Proving the ground-state spin of a C₈H₈ hydrocarbon with one pentagon as a site energy varies

The molecule is C₈H₈, with the SMILES C=C1C=CC(=C)C1=C. Its eight carbons, numbered in that order, have one π orbital each, and the eight bonds are 1–2–3–4–5–6, 7–8, 2–7 and 5–7. The Hamiltonian is H = −t Σ hᵢⱼ + U Σ nᵢ↑nᵢ↓, where hᵢⱼ = Σσ (c†ᵢσ cⱼσ + h.c.) hops along a bond. Here t = 1 and U = 2, so energies are in units of t.

Let H(λ) be this Hamiltonian with the energy of atoms 3 and 4 lowered by λ. E(S) is the finite model's lowest energy with eight electrons and total spin S. Which spin is lowest at each point of 1.5 ≤ λ ≤ 6?

Lower bounds are rounded down, intervals where the spin is proved are rounded inwards, and those that contain a crossing outwards. Percentages come from the printed intervals.

Values on a grid prove nothing in between, but each E is a minimum of functions linear in λ, and so is concave. It therefore lies above the chord through any two lower bounds, between their points, and below the straight line ⟨H(λ)⟩ of any one trial state, whose slope is that state's occupation of the shifted sites, with a minus sign. The lower bounds below come from verified Cholesky factorizations (the numbers of multiplets are 1764 for S = 0 and 2352 for S = 1; 34 s in all), and the lines from the lowest state at each point, rounded upwards.

λ | E(0) ≥ | line above E(0) | E(1) ≥ | line above E(1) | other spins ≥
1.5 | −9.8060 | −6.1704 − 2.4236λ | −9.5353 | −5.4333 − 2.7345λ | −8.2745
2.2 | −11.6156 | −5.5332 − 2.7647λ | −11.5493 | −4.9163 − 3.0149λ | −10.1511
2.5 | −12.4710 | −5.12 − 2.9403λ | −12.4711 | −4.6454 − 3.1302λ | −11.0313
3 | −14.0195 | −4.2543 − 3.255λ | −14.0841 | −4.1215 − 3.3208λ | −12.5947
3.5 | −15.7196 | −3.3637 − 3.5302λ | −15.7892 | −3.5572 − 3.4948λ | −14.2668
4 | −17.5316 | −2.7275 − 3.701λ | −17.5728 | −3.0419 − 3.6327λ | −16.0273
4.5 | −19.4078 | −2.3308 − 3.7948λ | −19.4153 | −2.6251 − 3.7311λ | −17.8527
4.7 | −20.1694 | −2.2152 − 3.82λ | −20.1646 | −2.4867 − 3.7612λ | −18.5965
5 | −21.3200 | −2.0722 − 3.8495λ | −21.2988 | −2.3058 − 3.7985λ | −19.7233
6 | −25.2024 | −1.7561 − 3.9076λ | −25.1414 | −1.8771 − 3.8773λ | −23.5480

The lines above E(0) from λ = 5 and 6 meet at λ ≈ 5.44062, at a height of −23.0159. The nearest rival chord, under E(1), is at −22.9919 there and clears both ends too, so S = 0 on that whole interval. Between λ = 4.7 and 4.5, the chord under E(1) minus the line −2.2152 − 3.82λ above E(0) goes from 0.0046 to −0.0101, which gives S = 0 from 4.7 down to 4.638. Between λ = 4.5 and 4.7, the chord under E(0) minus the line −2.6251 − 3.7311λ above E(1) goes from 0.00725 to −0.00813, which gives S = 1 from 4.5 up to 4.594. The points were chosen one at a time, each near the middle of a long stretch that was still open. Using every interval's chords and the lines from its two ends, they decide this much:

point added | proved | share of the range left open
1.5 and 6 | S = 0 on (1.5, 1.75) and (5.87, 6) | 92%
4 | S = 0 on (1.5, 1.84) and (5.52, 6); S = 1 on (3.93, 4.2) | 76%
3 | S = 0 on (1.5, 1.94) and (5.52, 6); S = 1 on (2.88, 3.33) and (3.66, 4.2) | 58%
5 | S = 0 on (1.5, 1.94) and (4.84, 6); S = 1 on (2.88, 3.33) and (3.66, 4.26) | 41%
2.5 | S = 0 on (1.5, 2.02) and (4.84, 6); S = 1 on (2.51, 3.33) and (3.66, 4.26) | 31%
4.5 | S = 0 on (1.5, 2.02) and (4.75, 6); S = 1 on (2.51, 3.33) and (3.66, 4.57) | 22%
2.2 | S = 0 on (1.5, 2.49) and (4.75, 6); S = 1 on (2.51, 3.33) and (3.66, 4.57) | 12%
3.5 | S = 0 on (1.5, 2.49) and (4.75, 6); S = 1 on (2.51, 4.57) | 4.4%
4.7 | S = 0 on (1.5, 2.497) and (4.638, 6); S = 1 on (2.504, 4.594) | 1.1%

The singlet and the triplet cross somewhere in 2.497 ≤ λ ≤ 2.504. At λ = 2.5 their lines' slopes are −2.9403 and −3.1302, so raising λ favours the triplet. The triplet and the singlet cross somewhere in 4.594 ≤ λ ≤ 4.638. At λ = 4.7 their lines' slopes are −3.7612 and −3.82, so raising λ favours the singlet.